The Neumann gap of a polyomino of 21 squares

· · · A B · ·
· · C D E F ·
· · · G H I J
K L M N O P ·
Q R · · S · ·
· · · T U · ·

With ∂ψ/∂n = 0 on the boundary of these 21 unit squares, the continuum −∇² has λ₁ = 0. Bound λ₂. Where is its eigenfunction steepest?

Bounds are rounded outwards (lower ones down, upper ones up). Widths come from the printed bounds.

Let m be the mean of ψ on a square. Over adjacent pairs, Σ(m − m′)² ≤ ∫|∇ψ|², and the variance within the squares is at most ∫|∇ψ|²/π². Adding the variances between and within them gives 1/λ₂ ≤ 1/a + 1/π², where a is the gap of the squares' graph Laplacian.

Dropping BE, EH, FI, NO, OP and QR leaves a tree. Join every pair of squares by its path. By Cauchy–Schwarz, 21/a is at most the largest total length of the paths through one link.

link | smaller side | sizes | each side's summed distances to it | total length
GH | HIJOPSTU | 8, 13 | 15, 32 | 8×13 + 13×15 + 8×32 = 555
GN | KLMNQR | 6, 15 | 13, 36 | 6×15 + 15×13 + 6×36 = 501
MN | KLMQR | 5, 16 | 8, 51 | 5×16 + 16×8 + 5×51 = 463
DG | ABCDEF | 6, 15 | 7, 42 | 6×15 + 15×7 + 6×42 = 447
LM | KLQR | 4, 17 | 4, 67 | 4×17 + 17×4 + 4×67 = 404
HO | OSTU | 4, 17 | 6, 50 | 4×17 + 17×6 + 4×50 = 370
OS | STU | 3, 18 | 3, 67 | 3×18 + 18×3 + 3×67 = 309
HI | IJP | 3, 18 | 2, 55 | 3×18 + 18×2 + 3×55 = 255
KL | KQ | 2, 19 | 1, 85 | 2×19 + 19×1 + 2×85 = 227
SU | TU | 2, 19 | 1, 85 | 2×19 + 19×1 + 2×85 = 227
AD | AB | 2, 19 | 1, 61 | 2×19 + 19×1 + 2×61 = 179
DE | EF | 2, 19 | 1, 61 | 2×19 + 19×1 + 2×61 = 179
KQ | Q | 1, 20 | 0, 104 | 20 + 104 = 124
TU | T | 1, 20 | 0, 104 | 20 + 104 = 124
LR | R | 1, 20 | 0, 87 | 20 + 87 = 107
AB | B | 1, 20 | 0, 80 | 20 + 80 = 100
EF | F | 1, 20 | 0, 80 | 20 + 80 = 100
IJ | J | 1, 20 | 0, 74 | 20 + 74 = 94
IP | P | 1, 20 | 0, 74 | 20 + 74 = 94
CD | C | 1, 20 | 0, 63 | 20 + 63 = 83

So a ≥ 7/185 and λ₂ ≥ 0.0376. The full Laplacian has the diagonal (2, 2, 1, 4, 4, 2, 3, 4, 4, 1, 2, 3, 2, 3, 4, 2, 2, 2, 2, 1, 2). With 0.0985 taken off it, the pivots are 1.90, 1.38, 0.902, 2.07, 2.25, 1.46, 2.16, 2.43, 2.35, 0.475, 1.90, 2.38, 1.48, 1.41, 1.63, −1.20, 1.24, 0.108, 1.26, 0.902, 0.00045. Only P's is negative, so a > 0.0985 and λ₂ ≥ 0.0975. From above, try a bilinear ψ with these corner values:

 ·  ·  · −7 −8 −8  ·  ·
 ·  · −6 −7 −7 −7 −7  ·
 ·  · −7 −5 −5 −7 −8 −8
24 22 15  3 −3 −6 −7 −8
24 22 17  6 −4 −6 −7  ·
24 23 22 −9 −8 −7  ·  ·
 ·  ·  · −9 −8 −8  ·  ·

Summed from A to U, ∫|∇ψ|² = (4 + 6 + 12 + 24 + 16 + 4 + 240 + 52 + 12 + 4 + 24 + 226 + 832 + 406 + 40 + 6 + 16 + 124 + 48 + 6 + 4)/6 = 351, ∫ψ² = (1894 + 2028 + 1410 + 1308 + 1528 + 1894 + 336 + 1018 + 1770 + 2164 + 19056 + 13108 + 4198 + 208 + 832 + 1524 + 19468 + 15934 + 1428 + 2604 + 2164)/36 = 15979/6 and ∫ψ = 0. Without its mean, ψ gives λ₂ ≤ 0.132. On triangles of diameter h, Crouzeix–Raviart elements with Liu's correction, and conforming linear ones, give these lower and upper bounds:

h | edges | lower | upper | width/upper | time
1 | 142 | 0.105 | 0.132 | 20% | 10 ms
1/2 | 536 | 0.112 | 0.123 | 8.9% | 20 ms
1/4 | 2080 | 0.1155 | 0.1197 | 3.5% | 40 ms
1/8 | 8192 | 0.1167 | 0.1184 | 1.4% | 0.3 s (also bounding λ₃ to λ₆)

As the last mesh also gives λ₃ ≥ 0.223, the level is simple. An accurate trial state spends these percentages of its kinetic energy in each square, uncertified:

 ·  ·  · <1 <1  ·  ·
 ·  · <1  1  1 <1  ·
 ·  ·  ·  9  2  1 <1
 1 14 39 21  4 <1  ·
 1  4  ·  ·  2  ·  ·
 ·  ·  · <1 <1  ·  ·

L, M and N take 74% of it, on 14% of the area.